The spinless Salpeter equation for a particle of mass 5 in a sum of two powers

In the continuum in three dimensions (ħ = c = 1), H = √(p² + 25) + V(r), with V = r⁴ + 4√r. Bound the lowest level E for ℓ = 0, 1 and 2. Gaps are relative to the kinetic energy, without the rest mass.

Bounds are rounded outwards (lower ones down, upper ones up). Gaps and other percentages come from the printed numbers.

Two local substitutes for the root give lower bounds. One is Herbst's inequality, which in the sector ℓ is |p| ≥ C/r with C = 2Γ(ℓ/2 + 1)²/Γ(ℓ/2 + ½)². It's applied after √(p² + 25) ≥ s|p| + 5√(1 − s²) for any s in [0, 1]. The other uses that the square root is operator monotone: for any φ(r), 25 + p² ≥ M = 25 + φ′ + (2ℓ + 2)φ/r − φ², so H ≥ V + √M if M ≥ 0. From above, the root lies below each tangent (25 + p² + μ²)/(2μ), which gives a Schrödinger operator, and Ritz's method can take it exactly in momentum space. All bounds are proved in interval arithmetic. Brackets show the gap to the best bound on the other side.

For ℓ = 0, where the kinetic energy is about 0.907 (uncertified):
- With C = 2/π and s = 0.44, V + 0.44C/r ≥ 3.121, with its minimum at r ≈ 0.27, and the mass adds about 4.48999, so E ≥ 7.610 (102%).
- φ = 4r/(0.2 + r) gives M = 25 + 12/(0.2 + r) − 4r/(0.2 + r)² − 16r²/(0.2 + r)² and E ≥ 8.336 (22%), tightest at r ≈ 0.42.
- φ = 4.7r/(0.2 + r) − 8r e^(−5r) gives M = 25 + 14.1/(0.2 + r) − 4.7r/(0.2 + r)² − 22.09r²/(0.2 + r)² − 24e^(−5r) + 40r e^(−5r) + 75.2r²e^(−5r)/(0.2 + r) − 64r²e^(−10r) and E ≥ 8.444 (10%), tightest at r ≈ 0.51.
- The best φ solves a Klein–Gordon problem: a validated node count shows 25 + p² ≥ max(8.527 − V, 0)², so E ≥ 8.5270 (0.85%).
- The nonrelativistic tangent μ = 5 adds 5 to the level of p²/10 + V, at most 3.64970, so E ≤ 8.6497 (14%).
- The tangent μ = 5.9 adds about 5.06864 to the level of p²/11.8 + V, at most 3.50759, so E ≤ 8.5763 (5.4%).
- The radial function e^(−3.6r) has ⟨V⟩ ≈ 2.61104 and ⟨p²⟩ = 12.96, so Jensen's inequality would put its kinetic term below 6.16117. Its momentum density, ∝ p²/(p² + 12.96)⁴, gives about 6.03375, so E ≤ 8.6448 (13%).
- Polynomials of 4, 6 and 8 terms times e^(−8r) give E ≤ 8.535775, 8.534783 and 8.534742 (1.5 s).
So 8.5270 ≤ E ≤ 8.534742, a gap of 0.85%. The last Ritz step gained 0.53% of that.

For ℓ = 1, where the kinetic energy is about 1.37 (uncertified):
- With C = π/2 and s = 0.54, V + 0.54C/r ≥ 4.587, with its minimum at r ≈ 0.50, and the mass adds about 4.208, so E ≥ 8.79 (60%).
- φ = 5r/(0.2 + r) gives M = 25 + 25/(0.2 + r) − 5r/(0.2 + r)² − 25r²/(0.2 + r)² and E ≥ 9.34 (20%), tightest at r ≈ 0.64.
- φ = 1.5r/(0.2 + r) + 5.5r e^(−0.5r) gives M = 25 + 7.5/(0.2 + r) + 27.5e^(−0.5r) − 2.75r e^(−0.5r) − 1.5r/(0.2 + r)² − 2.25r²/(0.2 + r)² − 16.5r²e^(−0.5r)/(0.2 + r) − 30.25r²e^(−r) and E ≥ 9.48 (9.6%), tightest at r ≈ 0 and 0.65.
- The best φ gives E ≥ 9.6029 (0.58%).
- The nonrelativistic tangent μ = 5 adds 5 to the level of p²/10 + V, at most 4.82349, so E ≤ 9.8235 (16%).
- The tangent μ = 6.4 adds about 5.15313 to the level of p²/12.8 + V, at most 4.50421, so E ≤ 9.6574 (4.0%).
- The radial function r e^(−4.4r) has ⟨V⟩ ≈ 3.22093 and ⟨p²⟩ = 19.36, so Jensen's inequality would put its kinetic term below 6.66034. Its momentum density, ∝ p⁴/(p² + 19.36)⁶, gives about 6.53316, so E ≤ 9.7541 (11%).
- Polynomials of 4, 6 and 8 terms times r e^(−8r) give E ≤ 9.61779, 9.61123 and 9.61087 (1.4 s).
So 9.6029 ≤ E ≤ 9.61087, a gap of 0.58%. The last Ritz step gained 4.5% of that.

For ℓ = 2, where the kinetic energy is about 1.86 (uncertified):
- With C = 8/π and s = 0.62, V + 0.62C/r ≥ 5.831, with its minimum at r ≈ 0.66, and the mass adds about 3.923, so E ≥ 9.75 (44%).
- φ = 12r e^(−r) gives M = 25 + 84e^(−r) − 12r e^(−r) − 144r²e^(−2r) and E ≥ 10.28 (15%), tightest at r ≈ 0.76.
- φ = 7r e^(−r) + 4.7r/(1 + r) gives M = 25 + 32.9/(1 + r) − 4.7r/(1 + r)² − 22.09r²/(1 + r)² + 49e^(−r) − 7r e^(−r) − 65.8r²e^(−r)/(1 + r) − 49r²e^(−2r) and E ≥ 10.33 (13%), tightest at r ≈ 0 and 0.78.
- The best φ gives E ≥ 10.5549 (0.46%).
- The nonrelativistic tangent μ = 5 adds 5 to the level of p²/10 + V, at most 5.92047, so E ≤ 10.9205 (20%).
- The tangent μ = 6.9 adds about 5.26159 to the level of p²/13.8 + V, at most 5.35398, so E ≤ 10.6156 (3.3%).
- The radial function r² e^(−5.2r) has ⟨V⟩ ≈ 3.65444 and ⟨p²⟩ = 27.04, so Jensen's inequality would put its kinetic term below 7.21388. Its momentum density, ∝ p⁶/(p² + 27.04)⁸, gives about 7.07751, so E ≤ 10.7320 (9.5%).
- Polynomials of 4, 6 and 8 terms times r² e^(−10r) give E ≤ 10.56920, 10.56413 and 10.56353 (1.4 s).
So 10.5549 ≤ E ≤ 10.56353, a gap of 0.46%. The last Ritz step gained 7.0% of that.

The step from ℓ = 0 to ℓ = 1 is therefore between 1.068 and 1.084.